Lower bounds from smaller clusters, for charges (+2, +1, −1, −1) of masses (2, 1.5, 1, 1)

Four point charges move in continuous three-dimensional space, with H = Σ pᵢ²/2mᵢ + Σᵢ<ⱼ qᵢqⱼ/rᵢⱼ and ħ = 1. Particles 1 to 4 have charges +2, +1, −1, −1 and masses 2, 1.5, 1, 1. E is the bottom of the spectrum, at zero total momentum, with identical particles symmetric in space. Labels such as 13 name groups of particles. Bound E by splitting H.

Bounds are rounded outwards (lower ones down, upper ones up). Gaps, and percentages of them, come from the printed numbers.

If H is split into pieces, E is at least the sum of their ground energies. An attraction −g/r with kinetic energy νk²/2, where the momentum k is conjugate to the separation, has the ground energy −g²/(2ν). An isolated pair has ν = 1/mᵢ + 1/mⱼ:
attracting pairs | g | ν | energy alone
13, 14 | 2 | 1.5 | −4/3
23, 24 | 1 | 5/3 | −0.3

Drop the repulsions (12, 34) and divide each particle's kinetic energy equally among its attractions. Rounded down, the pairs get ν₁₃ = ν₁₄ = 0.75; ν₂₃ = ν₂₄ = 5/6, so E ≥ −½[2 × 4/0.75 + 2 × 1/(5/6)] ≥ −6.5334. Better, particle 1 gives 0.5 to 13 and 0.5 to 14; 2 gives 0.5 to 23 and 0.5 to 24; 3 gives 0.81 to 13 and 0.19 to 23; 4 gives 0.81 to 14 and 0.19 to 24. Then ν₁₃ = ν₁₄ = 1.06; ν₂₃ = ν₂₄ = 0.5233, and E ≥ −½[2 × 4/1.06 + 2 × 1/0.5233] ≥ −5.6846.

At zero total momentum p₁ can be eliminated, and any combination Σcₙpₙ with cⱼ − cᵢ = 1 (and c₁ = 0) is conjugate to the separation of i and j. A semidefinite program picks
k₁₃ = 0.397p₂ + p₃ + 0.213p₄, ν₁₃ = 1.324
k₁₄ = 0.397p₂ + 0.213p₃ + p₄, ν₁₄ = 1.324
k₂₃ = −0.654p₂ + 0.346p₃ − 0.105p₄, ν₂₃ = 0.875
k₂₄ = −0.654p₂ − 0.105p₃ + 0.346p₄, ν₂₄ = 0.875
To three decimals, Σνk² is 1.166p₂² + 1.498p₃² + 1.498p₄² + 0.999p₂·p₃ + 0.999p₂·p₄ + 1.001p₃·p₄, and twice the kinetic energy is 1.167p₂² + 1.5p₃² + 1.5p₄² + p₂·p₃ + p₂·p₄ + p₃·p₄. Unrounded, the latter minus the former is positive semidefinite. So E ≥ −½[2 × 4/1.324 + 2 × 1/0.875] ≥ −4.1641.

A triple can also keep part of a repulsion. Each takes a positive part of the kinetic form, which fixes its three ν (rounded here, with their shares of the isolated values; the rest of each is spent in triples that lack that pair). Its energy is at least inf (hφ)/φ for its Hamiltonian h and any φ > 0 (Barta). Here log φ is a polynomial of 255 terms in compactified distances, and Bernstein expansions verify the infimum. With optimized shares:
134: potential −1.3/r₁₃ − 1.3/r₁₄ + 1/r₃₄, with ν₁₃ = 0.9118 (61%), ν₁₄ = 0.9118 (61%), ν₃₄ = 0.8884 (44%). Its pair 13 alone would have −0.9267, and the triple is above −1.13156.
123 (and likewise 124): potential −0.7/r₁₃ − 1/r₂₃ + 1/r₁₂, with ν₁₃ = 0.5870 (39%), ν₂₃ = 1.1860 (71%), ν₁₂ = 0.2729 (23%). Its pair 23 alone would have −0.4216, and the triple is above −0.42565.
No attraction goes to 234. So E ≥ −1.13156 − 2 × 0.42565 ≥ −1.9829.

From above, the separately calculated fragments 134 + 2 give E ≤ −1.9343, which 200 correlated Gaussians don't improve. Relative to that energy:
pieces | E ≥ | gap | seconds
pairs, equal shares | −6.5334 | 238% | –
pairs, tuned shares | −5.6846 | 194% | –
pairs, mixed momenta | −4.1641 | 115% | 0.01
triples | −1.9829 | 2.5% | 39
Thus −1.9829 ≤ E ≤ −1.9343, from the row for triples. Triples close 98% of the gap that pairs leave.

The rest is uncertified. The triples' own trial energies add up to −1.9711, so up to about 24% of their gap comes from bounding them, and the rest from the splitting. With the repulsions dropped, the best triples would give about −4.06. The last column is the loss, relative to |E|, of the best splitting without that triple and its copies.
triple | loss without it
134 | 40%
123 (×2) | 62%